Building the Kantorovich potential of four electrons on 13 sites of a Lieb lattice

A finite lattice model has four electrons, at most one per site. The sites are A (0,0), B (2,0), C (0,1), D (1,1), E (2,1), F (3,1), G (0,2), H (2,2), J (0,3), K (1,3), L (2,3), M (3,3), P (2,4):

  A   B
  C D E F
  G   H
  J K L M
      P

The Coulomb pair energy 120/r is rounded to w = 120, 85, 60, 54, 42, 40, 38, 33, 30, 28, 27 at squared distances r² = 1, 2, 4, 5, 8, 9, 10, 13, 16, 18, 20. The mean occupations are ρ = A 0.2, B 0.2, C 0.4, D 0.4, E 0.4, F 0.2, G 0.4, H 0.4, J 0.2, K 0.4, L 0.4, M 0.2, P 0.2. A plan is a mixture of configurations (lists of occupied sites) with these means, and V is the least mean repulsion of any plan. No quantum state with these occupations has less.

The pair energies are
   B   C   D   E   F   G   H   J   K   L   M   P
A 60 120  85  54  38  60  42  40  38  33  28  27
B     54  85 120  85  42  60  33  38  40  38  30
C        120  60  40 120  54  60  54  42  33  33
D            120  60  85  85  54  60  54  42  38
E                120  54 120  42  54  60  54  40
F                     38  85  33  42  54  60  38
G                         60 120  85  54  38  42
H                             54  85 120  85  60
J                                120  60  40  54
K                                    120  60  85
L                                        120 120
M                                             85

Given any potential u on the sites, call a configuration's repulsion minus its sum of u its net energy. If c is the lowest of the 715 net energies, averaging gives V ≥ c + Σ u_i ρ_i. Start from u = 0. The lowest configuration is AFJP, so V ≥ c = 38 + 40 + 27 + 33 + 38 + 54 = 230.

If every lowest configuration has at most k electrons in a set S, but ρ(S) > k, raising u on S by δ gains δ(ρ(S) − k), until a fuller configuration ties. Each step scans many sets for an S with a large gain. It lists the configurations that are lowest, then one that ties with them soonest and its present net energy.
1. S = CDEHL has ρ = 2 but gets none from AFJP. AEJP has 1 there, at 257, so δ = 27. Now u = (0, 0, 27, 27, 27, 0, 0, 27, 0, 0, 27, 0, 0), c = 230, V ≥ 284.
2. S = DEGHK has ρ = 2 but gets at most 1 from AEJP, AFJP. AEGP has 2 there, at 277 − 27 = 250, so δ = 20. Now u = (0, 0, 27, 47, 47, 0, 20, 47, 0, 20, 27, 0, 0), c = 210, V ≥ 304.
3. S = DFGHKLM has ρ = 2.4 but gets at most 1 from AEGP, AEJP. AFGL has 3 there, at 277 − 20 − 27 = 230, so δ = 20/2 = 10. Now u = (0, 0, 27, 57, 47, 10, 30, 57, 0, 30, 37, 10, 0), c = 200, V ≥ 318.
4. S = DHKL has ρ = 1.6 but gets at most 1 from AEGP, AFGL. DFGL has 2 there, at 345 − 57 − 10 − 30 − 37 = 211, so δ = 11. Now u = (0, 0, 27, 68, 47, 10, 30, 68, 0, 41, 48, 10, 0), c = 189, V ≥ 324.6.
5. S = ABCDEFGHJK has ρ = 3.2 but gets 3 from AFGL, DFGL, DFJL. ADFK has 4 there, at 323 − 68 − 10 − 41 = 204, so δ = 15. Now u = (15, 15, 42, 83, 62, 25, 45, 83, 15, 56, 48, 10, 0), c = 144, V ≥ 327.6.
6. S = DEGHJK has ρ = 2.2 but gets at most 2 from ADFK, AFGL, DFGL, DFJL. ADHK has 3 there, at 395 − 15 − 83 − 83 − 56 = 158, so δ = 14. Now u = (15, 15, 42, 97, 76, 25, 59, 97, 29, 70, 48, 10, 0), c = 116, V ≥ 330.4.
7. S = B has ρ = 0.2 but gets none from ADFK, ADHK, DFGL, DFJL. BCHK has 1 there, at 345 − 15 − 42 − 97 − 70 = 121, so δ = 5. Now u = (15, 20, 42, 97, 76, 25, 59, 97, 29, 70, 48, 10, 0), c = 116, V ≥ 331.4.
8. S = EP has ρ = 0.6 but gets none from ADFK, ADHK, BCHK, DFGL, DFJL. AEGL has 1 there, at 315 − 15 − 76 − 59 − 48 = 117, so δ = 1. Now u = (15, 20, 42, 97, 77, 25, 59, 97, 29, 70, 48, 10, 1), c = 116, V ≥ 332.

The lowest configurations can now be mixed into ρ, and such a plan attains the bound:
probability | configuration | repulsion | sum of u
0.2 | AEGL | 54 + 60 + 33 + 54 + 60 + 54 = 315 | 199
0.2 | BCHK | 54 + 60 + 38 + 54 + 54 + 85 = 345 | 229
0.2 | CEKM | 60 + 54 + 33 + 54 + 54 + 60 = 315 | 199
0.2 | DFJL | 60 + 54 + 54 + 33 + 54 + 60 = 315 | 199
0.2 | DGHP | 85 + 85 + 38 + 60 + 42 + 60 = 370 | 254
Hence V = 0.2·315 + 0.2·345 + 0.2·315 + 0.2·315 + 0.2·370 = 332, which is 175.72 below the mean field, Σ_{i<j} w_ij ρ_i ρ_j = 507.72. Relative to that 175.72, the gap was 58% initially, 16% after step 2, 4.2% after step 4, 0.91% after step 6 and 0.34% after step 7.